Energy bounds for the spin-½ XX–Heisenberg chain with bronze-mean bonds

An infinite chain has spins Sₙ of length ½ (ħ = 1). A bond of type A adds SˣₙSˣₙ₊₁ + SʸₙSʸₙ₊₁ to H, and one of type B adds 0.75 Sₙ·Sₙ₊₁. The letters are those of the infinite word that A → AAAB, B → A generates. Bound the ground-state energy per site, e.

Bounds are rounded outwards (lower ones down, upper ones up). Gaps come from the printed bounds.

The word begins AAABAAABAAABAAAABAAABAAA. The letter counts transform by [[3, 1], [1, 0]], with leading eigenvalue (3 + √13)/2, so A and B have frequencies (1 + √13)/6 and (5 − √13)/6. Counting longer words in the substituted ones gives theirs likewise. Share each term equally among the windows of three spins that hold it. H is the sum of the windows' operators, so e is at least the mean of their lowest levels.

bonds | frequency | operator | lowest level
AA | (−2 + √13)/3 | 0.5 (Sˣ₁Sˣ₂ + Sʸ₁Sʸ₂) + 0.5 (Sˣ₂Sˣ₃ + Sʸ₂Sʸ₃) | −√2/4 ≈ −0.35355
AB | (5 − √13)/6 | 0.5 (Sˣ₁Sˣ₂ + Sʸ₁Sʸ₂) + 0.375 S₂·S₃ | −(1 + 4√7)/32 ≈ −0.36197
BA | (5 − √13)/6 | 0.375 S₁·S₂ + 0.5 (Sˣ₂Sˣ₃ + Sʸ₂Sʸ₃) | −(1 + 4√7)/32 ≈ −0.36197

So e ≥ −0.3575.

On five spins equal shares give −0.3449. Shares may depend on the word, if they still add up along the chain. These optimized and rounded ones do better:

bonds | frequency | operator | lowest level
AAAA | (−7 + 2√13)/3 | 0.15 (Sˣ₁Sˣ₂ + Sʸ₁Sʸ₂) + 0.35 (Sˣ₂Sˣ₃ + Sʸ₂Sʸ₃) + 0.35 (Sˣ₃Sˣ₄ + Sʸ₃Sʸ₄) + 0.15 (Sˣ₄Sˣ₅ + Sʸ₄Sʸ₅) | −(3 + √107)/40 ≈ −0.3336
AAAB | (5 − √13)/6 | 0.15 (Sˣ₁Sˣ₂ + Sʸ₁Sʸ₂) + 0.3 (Sˣ₂Sˣ₃ + Sʸ₂Sʸ₃) + 0.25 (Sˣ₃Sˣ₄ + Sʸ₃Sʸ₄) + 0.1 S₄·S₅ | −0.2800
AABA | (5 − √13)/6 | 0.2 (Sˣ₁Sˣ₂ + Sʸ₁Sʸ₂) + 0.4 (Sˣ₂Sˣ₃ + Sʸ₂Sʸ₃) + 0.25 S₃·S₄ + 0.2 (Sˣ₄Sˣ₅ + Sʸ₄Sʸ₅) | −0.3798
ABAA | (5 − √13)/6 | 0.2 (Sˣ₁Sˣ₂ + Sʸ₁Sʸ₂) + 0.3 S₂·S₃ + 0.4 (Sˣ₃Sˣ₄ + Sʸ₃Sʸ₄) + 0.2 (Sˣ₄Sˣ₅ + Sʸ₄Sʸ₅) | −0.4044
BAAA | (5 − √13)/6 | 0.1 S₁·S₂ + 0.25 (Sˣ₂Sˣ₃ + Sʸ₂Sʸ₃) + 0.3 (Sˣ₃Sˣ₄ + Sʸ₃Sʸ₄) + 0.15 (Sˣ₄Sˣ₅ + Sʸ₄Sʸ₅) | −0.2800

So e ≥ −0.3359.

From above, cut the chain into blocks in symmetrized ground states, so that cut bonds average to zero. For example, open blocks have ground energies −0.500 for A, −0.563 for B, −1.118 for AAA, −1.160 for AAB and −1.110 for ABA. Optimized cuts give e ≤ −0.257 for blocks of up to 2 spins, −0.284 for 4, −0.294 for 6, −0.300 for 8, −0.304 for 10, −0.306 for 12 and −0.308 for 14. With up to six, the main blocks are AABAA (25% of the spins), ABAAA (22%) and AAABA (21%). After 6 substitutions A and B become blocks of 1549 and 469 spins that tile the chain with the frequencies of A and B. On them, matrix-product states of bond dimension 16 have energies of at most −495.34 and −149.83, so the mean energy over the mean length gives e ≤ −0.3197.

In the optimized lower bounds below, each window may pass to the next any operator on their common spins, which can beat the shares printed above. A gap is the distance to −0.3197, as a fraction of |e| ≈ 0.3197.

spins | words | equal shares | gap | optimized | gap | time
3 | 3 | −0.3575 | 12% | −0.3575 | 12% | 0.09 s
4 | 4 | −0.379 | 19% | −0.357 | 12% | 0.2 s
5 | 5 | −0.3449 | 7.9% | −0.3352 | 4.8% | 0.3 s
6 | 6 | −0.354 | 11% | −0.335 | 4.8% | 0.9 s
7 | 7 | −0.339 | 6.0% | −0.3283 | 2.7% | 7 s

Hence −0.3283 ≤ e ≤ −0.3197. The lower bound comes from the optimized windows of seven spins in this table, by a separate certificate that is not printed.